The valence s population of Ca in HCaCl from energy bounds alone

HCaCl is linear, in the order H–Ca–Cl along z. It has Ca–H = 2.03 Å and Ca–Cl = 2.47 Å. Ĥ is the Coulomb Hamiltonian of 10 electrons (28 more are frozen) in 9 orbitals: 9σ² 10σ² 4π⁴ 11σ² of Hartree–Fock (RHF) in cc-pVDZ, and the 4 virtual combinations closest to the ANO-RCC-MB space. Its rounded integrals define a finite-basis problem, not the continuum one. Energies are in mEh, with totals counted from E(RHF) = −1136.917 Eh. The Fock levels are 9σ −1007 (90% on Cl), 10σ −444 (92% on Cl), 4π −417 (98% on Cl), 11σ −343 (63% on H), 5π 62 (98% on Ca), 12σ 80 (87% on Ca) and 13σ 290 (70% on Ca). Percentages are uncertified weights of orbitals on atoms and, below, of vectors in excitations i → a of the RHF determinant (only the largest are listed).

ψ is the lowest of 1436 ¹A₁ states (in C₂v), and A is the valence s population of Ca, the number of electrons in that atomic orbital. Operators are projected on these states. Atomic orbitals are the valence ANO-RCC-MB functions, projected on the active orbitals and Löwdin-orthogonalized. Enclose ⟨A⟩ in ψ from the concavity of the lowest energy of Ĥ + λA, using a sharp floor under the second level and these trial states, found anew at each λ in fixed orbitals: configuration interaction truncated by excitation rank. Bounds are rounded outwards. Widths are taken from the printed bounds; other table entries, intermediate steps and diagnostics use unrounded values.

As exceptions, the worked example's bounds on ⟨A⟩, its δ, each λ* and ratios quoted in the text come from the printed numbers. The Ritz bound U is rounded up, and Temple's L down.

Shell by shell, RHF gives 2×0.0263 (9σ) + 2×0.0403 (10σ) + 2×0.1223 (11σ) ≈ 0.378. A's spectrum lies between A₋ = 0 and A₊ = 2. With ψ as a trial state, the lowest ¹A₁ level of Ĥ + λ(A − 0.38) obeys E₀(λ) ≤ E₀(0) + λ(⟨A⟩ − 0.38). So ⟨A⟩ is enclosed by a Ritz bound U ≥ E₀(0) and Temple's L = E − σ²/(β − E) ≤ E₀(±λ), where E and σ are a trial state's mean energy and spread. β is the second level (at λ = 0, 89% 11σ → 12σ) rounded down, and is proved by an untimed Cholesky factorization after lifting the lowest state. λ is in mEh.

CISDT (298 functions) has U = −13.067. At λ = 20, L = −12.6178 − 10.039²/(229 + 12.6178) ≈ −13.035, so ⟨A⟩ ≥ 0.38 + (−13.035 + 13.067)/20 ≈ 0.381. At λ = −20, L = −14.3534 − 11.187²/(211 + 14.3534) ≈ −14.909, so ⟨A⟩ ≤ 0.38 + (−13.067 + 14.909)/20 ≈ 0.473.
λ | E | σ | β | L | ⟨A⟩
−100 | −29.170 | 13.4 | 173 | −30.056 | ≤ 0.550
−50 | −18.003 | 12.1 | 199 | −18.673 | ≤ 0.493
−20 | −14.353 | 11.2 | 211 | −14.909 | ≤ 0.473
−10 | −13.602 | 10.9 | 216 | −14.119 | ≤ 0.486
−5 | −13.308 | 10.8 | 218 | −13.808 | ≤ 0.529
0 | −13.068 | 10.6 | 220 | −13.551 | –
5 | −12.880 | 10.5 | 222 | −13.347 | ≥ 0.324
10 | −12.743 | 10.3 | 224 | −13.193 | ≥ 0.367
20 | −12.618 | 10.0 | 229 | −13.035 | ≥ 0.381
50 | −13.345 | 9.24 | 243 | −13.679 | ≥ 0.367
100 | −17.698 | 8.13 | 267 | −17.930 | ≥ 0.331

Summed over excited states, the uncertified curvature −E₀″(0) is χ = 2×0.412²/234 (89% 11σ → 12σ) + 2×0.240²/293 (62% 10σ → 12σ) + 2×0.115²/310 (61% 4π → 5π) + 2×0.163²/858 (73% 9σ → 12σ) + … ≈ 0.00209. If the uncertainty δ = U − L(0) = 0.484 and χ stayed constant, ±λ would give a width of 2δ/λ + χλ, which is least, 0.090, at λ* = √(0.968/0.00209) ≈ 22. Of the actual 0.092, rounding aside, about 47% comes from the errors of L, 46% from curvature and the rest from the error of U. Upper bounds E cannot replace L: doing so at λ = ±0.2 would claim [0.42256, 0.42298], and miss the true 0.42316.

For each trial space, trying round λ in a range set by λ*, the excitation gap and A's spread, and with the width in units of 0.0453, the distance from RHF's 0.3779 to the uncertified true 0.4232:
trial | dimension | ms each | δ | λ* | best λ tried | lower | upper | width
RHF | 1 | <0.1 | 45 | 210 | 200, −100 | A₋ | 1.2 | 26
CISD | 78 | 0.4 | 1.1 | 32 | 50, −20 | 0.35 | 0.51 | 3.5
CISDT | 298 | 3 | 0.48 | 22 | ±20 | 0.381 | 0.473 | 2.0
CISDTQ | 751 | 26 | 0.017 | 4.0 | ±5 | 0.414 | 0.432 | 0.40
CISDTQ5 | 1163 | 110 | 6.6×10⁻⁵ | 0.25 | ±0.2 | 0.4226 | 0.4238 | 0.026

From CISDT to CISDTQ5, δ shrinks 7300-fold and the width 77-fold. The RHF value, 0.37787, is first excluded by CISDT, and CISDTQ5 proves that correlation in this space raises ⟨A⟩ by 0.0447 to 0.0460. Of the uncertified shift, 0.0453, changes of occupation (chiefly 4π −0.003, 11σ −0.033, 5π +0.003, 12σ +0.015 and 13σ +0.021) supply 0.0082. The other 0.0371 is off-diagonal, A_pq times the density matrix, with its largest terms from 11σ–12σ (2×0.306×0.0374 ≈ 0.023), 10σ–12σ (2×0.176×0.0185 ≈ 0.0065) and 12σ–13σ (2×0.183×0.0146 ≈ 0.0053).

Varying Ca–Cl, with new orbitals, CISDTQ5 gives:
Ca–Cl | RHF value | β − U | δ | λ | lower | upper
2.10 Å | 0.355 | 218 | 7.1×10⁻⁵ | ±0.2 | 0.3980 | 0.3993
2.47 Å | 0.378 | 233 | 6.6×10⁻⁵ | ±0.2 | 0.4226 | 0.4238
2.90 Å | 0.403 | 228 | 6.9×10⁻⁵ | ±0.2 | 0.4536 | 0.4549
3.30 Å | 0.416 | 195 | 0.00015 | ±0.5 | 0.4734 | 0.4754
4.00 Å | 0.421 | 129 | 0.00028 | ±0.5 | 0.4900 | 0.4926

So ⟨A⟩ rises at each step from 2.10 Å to 4.00 Å.